Ising model on the rectangular lattice, with J₁, J₂, J₄ and h

The infinite rectangular lattice consists of the integer points (x, y), with metric R² = x² + 2y². Each site has a spin σ = ±1, and H = Σ J σᵢσⱼ − Σ h σᵢ, counting each pair once, with couplings labelled by symmetry class.

class | R² | example | pairs per site
1 | 1 | (0,0) to (1,0) | 1
2 | 2 | (0,0) to (0,1) | 1
4 | 4 | (0,0) to (2,0) | 1

Bound the ground-state energy per site, E₀, for (J₁, J₂, J₄, h) = (3, 1, 1, 7), (2, −1, 1, 2), (4, −3, 3, 1), (3, 2, 2, 3), (−4, 3, 1, 2), (3, −1, 1, 1) and (−4, −1, 1, 1).

With spatial averages M = ⟨σ⟩ and C = ⟨σᵢσⱼ⟩, the energy per site is E = J₁C₁ + J₂C₂ + J₄C₄ − hM. An inequality that holds in every state of a small cluster can be averaged over all the cluster's symmetry images. That makes it a linear constraint on these moments in any configuration, periodic or not. Below, a, b, c, … are the values on a cluster's sites, in order, and brackets give the classes of their pairs. Each step adds a constraint that the last optimum violates, and minimizes E again. The steps were picked from a wider search, with the final certificate known.

For (3, 1, 1, 7), E = −7M + 3C₁ + C₂ + C₄. Term by term, E ≥ −12 at the moments (M, C₁, C₂, C₄) = (1, −1, −1, −1).
On the pair a (0,0), b (1,0) [in class 1], L₁ = ⟨(1−a)(1−b)⟩ = 1 − 2M + C₁ ≥ 0. It was −2 at the last optimum; now linear programming gives E ≥ −6 at (1, 1, −1, −1).
On (0,0), (2,0) [in class 4], L₂ = ⟨(1−a)(1−b)⟩ = 1 − 2M + C₄ ≥ 0. It was −2; now E ≥ −5 at (0, −1, −1, −1).
On the straight row a (0,0), b (1,0), c (2,0) [ab, bc in class 1; ac in 4], ⟨(a+b+c)²⟩ = 3 + 4C₁ + 2C₄ ≥ 1, as the sum is odd, so L₃ = 1 + 2C₁ + C₄ ≥ 0. It was −2; now E ≥ −14/3 at (1/3, −1/3, −1, −1/3).
On (0,0), (0,1) [in class 2], L₄ = ⟨(1−a)(1−b)⟩ = 1 − 2M + C₂ ≥ 0. It was −2/3; now E ≥ −4 at (1/3, −1/3, −1/3, −1/3).
The certificate is E + 4 = 2L₁ + (1/2)L₂ + (1/2)L₃ + L₄, in which no term is negative. From above, a search of periodic cells suggests σ = −1 only where x − y ≡ 0 mod 3 (3-site cell). Per cell 2 of 3, 2 of 3 and 2 of 3 pairs are antiparallel, which matches the optimum, so E₀ = −4.
Relative to the ordering energy (a uniformly random configuration’s energy minus this one’s), 4, the gap went 200%, 50%, 25%, 17%, 0, and dropping one constraint reopens it to 100% (L₁), 13% (L₂), 25% (L₃) or 17% (L₄). For general couplings the multipliers are (J₁ − 2J₂ − 2J₄ + h)/3 on L₁, (4J₄ + h − 2J₁ − 2J₂)/6 on L₂, (2J₁ + 2J₂ + 2J₄ − h)/6 on L₃ and J₂ on L₄. Varying J₂ alone, the proof holds for 0 ≤ J₂ ≤ 5/2. Below 0 the structure is beaten by σ = −1 only where x ≡ 0 mod 3 (3-site cell), with moments (1/3, −1/3, 1, −1/3). Above 5/2 it is beaten by σ = −1 only where x + y ≡ 0 mod 2 (2-site cell), with moments (0, −1, −1, 1).

For (2, −1, 1, 2), E = −2M + 2C₁ − C₂ + C₄. With L₁ to L₄, E ≥ −8/3 at (1/3, −1/3, 1, −1/3).
The certificate is E + 8/3 = (2/3)L₁ + (1/3)L₂ + (2/3)L₃ + (1 − C₂). Take σ = −1 only where x ≡ 0 mod 3 (3-site cell). Per cell 2 of 3, 0 of 3 and 2 of 3 pairs are antiparallel, which matches the optimum, so E₀ = −8/3.
Relative to the ordering energy, 8/3, dropping one constraint reopens the gap to 50% (L₁), 13% (L₂) or 50% (L₃). For general couplings the multipliers are (J₁ − 2J₄ + h)/3 on L₁, (4J₄ + h − 2J₁)/6 on L₂, (2J₁ + 2J₄ − h)/6 on L₃ and −J₂ on (1 − C₂). Varying h alone, the proof holds for 0 ≤ h ≤ 6. Above 6 the structure is beaten by σ = +1 everywhere, with moments (1, 1, 1, 1).

For (4, −3, 3, 1), E = −M + 4C₁ − 3C₂ + 3C₄. With L₁ to L₄, E ≥ −6 at (0, 0, 1, −1).
The certificate is E + 6 = (1/2)L₂ + 2L₃ + 3(1 − C₂) + (1/2)(1 + C₄). Take σ = −1 only where x ≡ 0, 1 mod 4 (4-site cell). Per cell 2 of 4, 0 of 4 and 4 of 4 pairs are antiparallel, which matches the optimum, so E₀ = −6.
Relative to the ordering energy, 6, dropping one constraint reopens the gap to 8.3% (L₂) or 67% (L₃). The simpler choice of σ = −1 only where x ≡ 0 mod 3 (3-site cell) has moments (1/3, −1/3, 1, −1/3), so the certificate's nonzero term is 1 + C₄ = 2/3, and it lies (1/2)·(2/3) = 1/3 above the lower bound.

For (3, 2, 2, 3), E = −3M + 3C₁ + 2C₂ + 2C₄. With L₁ to L₄, E ≥ −4 at (0, 0, −1, −1).
The certificate is E + 4 = (1/2)L₂ + (3/2)L₃ + L₄ + (1 + C₂). Take σ = −1 only where x + 2y ≡ 0, 1 mod 4 (4-site cell). Per cell 2 of 4, 4 of 4 and 4 of 4 pairs are antiparallel, which matches the optimum, so E₀ = −4.
Relative to the ordering energy, 4, dropping one constraint reopens the gap to 75% (L₃) or 17% (L₄). Dropping just L₂ costs nothing. As M = −(1/2)L₄ + (1/2)(1 + C₂), any configuration within ε of E₀ has −(1/2)ε ≤ M ≤ (1/2)ε.

For (−4, 3, 1, 2), E = −2M − 4C₁ + 3C₂ + C₄. With L₁ to L₄, E ≥ −8 at (0, 1, −1, −1).
On the sites of L₃, (a−b+c)² ≥ 1 gives L₅ = 1 − 2C₁ + C₄ ≥ 0. It was −2; now E ≥ −6 at (0, 1, −1, 1).
The certificate is E + 6 = L₄ + L₅ + 2(1 − C₁) + 2(1 + C₂). Take σ = −1 only where y ≡ 0 mod 2 (2-site cell). Per cell 0 of 2, 2 of 2 and 0 of 2 pairs are antiparallel, which matches the optimum, so E₀ = −6.
Relative to the ordering energy, 6, the gap went 33%, 0, and dropping one constraint reopens it to 33% (L₄) or 33% (L₅). As M = −(1/2)L₄ + (1/2)(1 + C₂), any configuration within ε of E₀ has −(1/2)ε ≤ M ≤ (1/4)ε.

For (3, −1, 1, 1), E = −M + 3C₁ − C₂ + C₄. With L₁ to L₅, E ≥ −3 at (0, −1, 1, 1).
The certificate is E + 3 = (1/2)L₁ + L₃ + (1/2)(1 + C₁) + (1 − C₂). Take σ = −1 only where x ≡ 0 mod 2 (2-site cell). Per cell 2 of 2, 0 of 2 and 0 of 2 pairs are antiparallel, which matches the optimum, so E₀ = −3.
Relative to the ordering energy, 3, dropping one constraint reopens the gap to 33% (L₁) or 67% (L₃). For general couplings the multipliers are h/2 on L₁, J₄ on L₃, (2J₁ − 4J₄ − h)/2 on (1 + C₁) and −J₂ on (1 − C₂). Varying h alone, the proof holds for 0 ≤ h ≤ 2. Above 2 the structure is beaten by σ = −1 only where x ≡ 0 mod 3 (3-site cell), with moments (1/3, −1/3, 1, −1/3).

For (−4, −1, 1, 1), E = −M − 4C₁ − C₂ + C₄. With L₁ to L₅, E ≥ −5 at (1, 1, 1, 1).
The certificate is E + 5 = (1/2)L₂ + (1/2)L₅ + 3(1 − C₁) + (1 − C₂). Take σ = +1 everywhere. Per cell 0 of 1, 0 of 1 and 0 of 1 pairs are antiparallel, which matches the optimum, so E₀ = −5.
Relative to the ordering energy, 5, dropping one constraint reopens the gap to 20% (L₅). Dropping just L₂ costs nothing. As C₄ = 1 + L₅ − 2(1 − C₁), and C₄ ≤ 1 always, any configuration within ε of E₀ has 1 − (2/3)ε ≤ C₄ ≤ 1.

The searches whose results were kept took 0.3 s.